Do 4pσ and 4fσ cross in LiH³⁺?

An electron in ℝ³ has H = −½Δ − 3/r_A − 1/r_B in atomic units, with A and B fixed R apart. In ξ = (r_A+r_B)/R and η = (r_B−r_A)/R, the level 4pσ has axial angular momentum m = 0, 2 nodes in ξ and one node in η, and 4fσ has m = 0, no node in ξ and 3 nodes in η (the names are those of the united atom). Are their energies E(R) ever equal?

Bounds are rounded outwards (lower ones down, upper ones up). The column "apart by at least" and the percentage come from the printed bounds.

4pσ starts from charge 4's 4p as −1/2 − (1/10)R². 3sσ and 4pσ never cross, so at large R they end at −1/2 (n = 3 on A) and −9/32 (n = 4 on A), 4pσ with parabolic numbers n₁ = 2, n₂ = 1. There it is about −9/32 − 1/R + 2/R².
4fσ starts from charge 4's 4f as −1/2 − 0.004762R². 1sσ, 2pσ, 3dσ and 4fσ never cross, so at large R they end at −9/2 (n = 1 on A), −9/8 (n = 2 on A), −1/2 (n = 1 on B) and −1/2 (n = 3 on A) (in a tie B's state is lower, as it feels the larger neighbour), 4fσ with parabolic numbers n₁ = 0, n₂ = 2. There it is about −1/2 − 1/R − 3/R².
These series put 4pσ lower at small R and 4fσ lower at large R.

With E = −2p²/R², 2r_Ar_B(H−E) is the sum of X = −∂(ξ²−1)∂ + p²(ξ²−1) − 4Rξ on ξ > 1 and Y = −∂(1−η²)∂ + p²(1−η²) − 2Rη on |η| < 1. 4pσ pairs X's third eigenvalue α with Y's second β, and 4fσ the lowest with the fourth. As α + β grows with p and vanishes at the level, a level is above a trial energy exactly when its α + β > 0 there. On Laguerre and Legendre series, X and Y are diagonal plus a sum of squares. Dropping the squares beyond a cut gives exact floors under α and β, and zeroing the coefficients beyond it gives ceilings.
At R = 1.2 and p = 0.61, 4pσ has α ≤ −2.62 and β ≤ 2.57, so α + β ≤ −0.05; 4fσ has α ≥ −12.0 and β ≥ 12.2, so α + β ≥ 0.2. So 4pσ < −2(0.61/1.2)² < 4fσ.
At R = 2 and p = 1, 4pσ has α ≥ −3.0 and β ≥ 3.2, so α + β ≥ 0.2; 4fσ has α ≤ −13.2 and β ≤ 12.7, so α + β ≤ −0.5. So 4fσ < −2(1/2)² < 4pσ.
Hence they cross between 1.2 and 2. At 2, cuts at N Laguerre and L Legendre terms give:
N | L | 4fσ | 4pσ | apart by at least | time
4 | 5 | [−0.542, −0.521] | [−0.490, −0.489] | 0.031 | 10 ms
4 | 7 | [−0.5225, −0.5224] | [−0.4893, −0.4892] | 0.0331 | 20 ms

Bisecting [1.2, 2], with cuts that enclose each level to 1/30 of their difference before rounding:
R | 4pσ | 4fσ | lower | N, L (each the larger of the two levels')
1.5 | [−0.5094, −0.5093] | [−0.5117, −0.5116] | 4fσ | 5, 7
1.4 | [−0.5133, −0.5132] | [−0.5101, −0.5100] | 4pσ | 5, 7
1.45 | [−0.51130, −0.51129] | [−0.51085, −0.51084] | 4pσ | 5, 7
1.48 | [−0.5102, −0.5101] | [−0.5114, −0.5113] | 4fσ | 5, 7
1.46 | [−0.510911, −0.510909] | [−0.511005, −0.511004] | 4fσ | 5, 8
1.455 | [−0.51111, −0.51110] | [−0.51093, −0.51092] | 4pσ | 5, 7
1.458 | [−0.510988, −0.510987] | [−0.510972, −0.510971] | 4pσ | 6, 8
A crossing lies in [1.458, 1.46], a range of 0.14%. The product RE falls as R grows, by the virial theorem, so the energy there is between 1.46×(−0.51091)/1.458 ≥ −0.5117 and 1.458×(−0.51098)/1.46 ≤ −0.5102, using long cuts for 4pσ's floor at 1.46 and its ceiling at 1.458.

There, uncertified, 4pσ has kinetic energy 0.454, ⟨ξ⟩ = 3.12 and ⟨η⟩ = −0.20 in its eigenfunctions of X and Y, and 4fσ has 0.535, 4.65 and −0.06, so the slopes differ by 0.081/1.46 ≈ 0.055. Both have m = 0, yet the non-crossing rule fails, because α is a further conserved quantity: about −2.77 for 4pσ and −12.4 for 4fσ.

Since RE falls, on a stretch [x, y] the difference 4pσ − 4fσ is at least (y × 4pσ's floor at y − x × 4fσ's ceiling at x)/y:
on [3.29, 4], (3.29×0.58 − 4×0.43)/4 ≥ 0.0470;
on [2.85, 3.29], (2.85×0.55 − 3.29×0.45)/3.29 ≥ 0.0264;
on [2.54, 2.85], (2.54×0.54 − 2.85×0.459)/2.85 ≥ 0.0222;
on [2.32, 2.54], (2.32×0.532 − 2.54×0.47)/2.54 ≥ 0.0159;
on [2.16, 2.32], (2.16×0.526 − 2.32×0.477)/2.32 ≥ 0.0127;
on [2.04, 2.16], (2.04×0.523 − 2.16×0.483)/2.16 ≥ 0.0109;
on [2, 2.04], (2×0.522 − 2.04×0.488)/2.04 ≥ 0.0237.
That excludes a crossing from 2 to 4.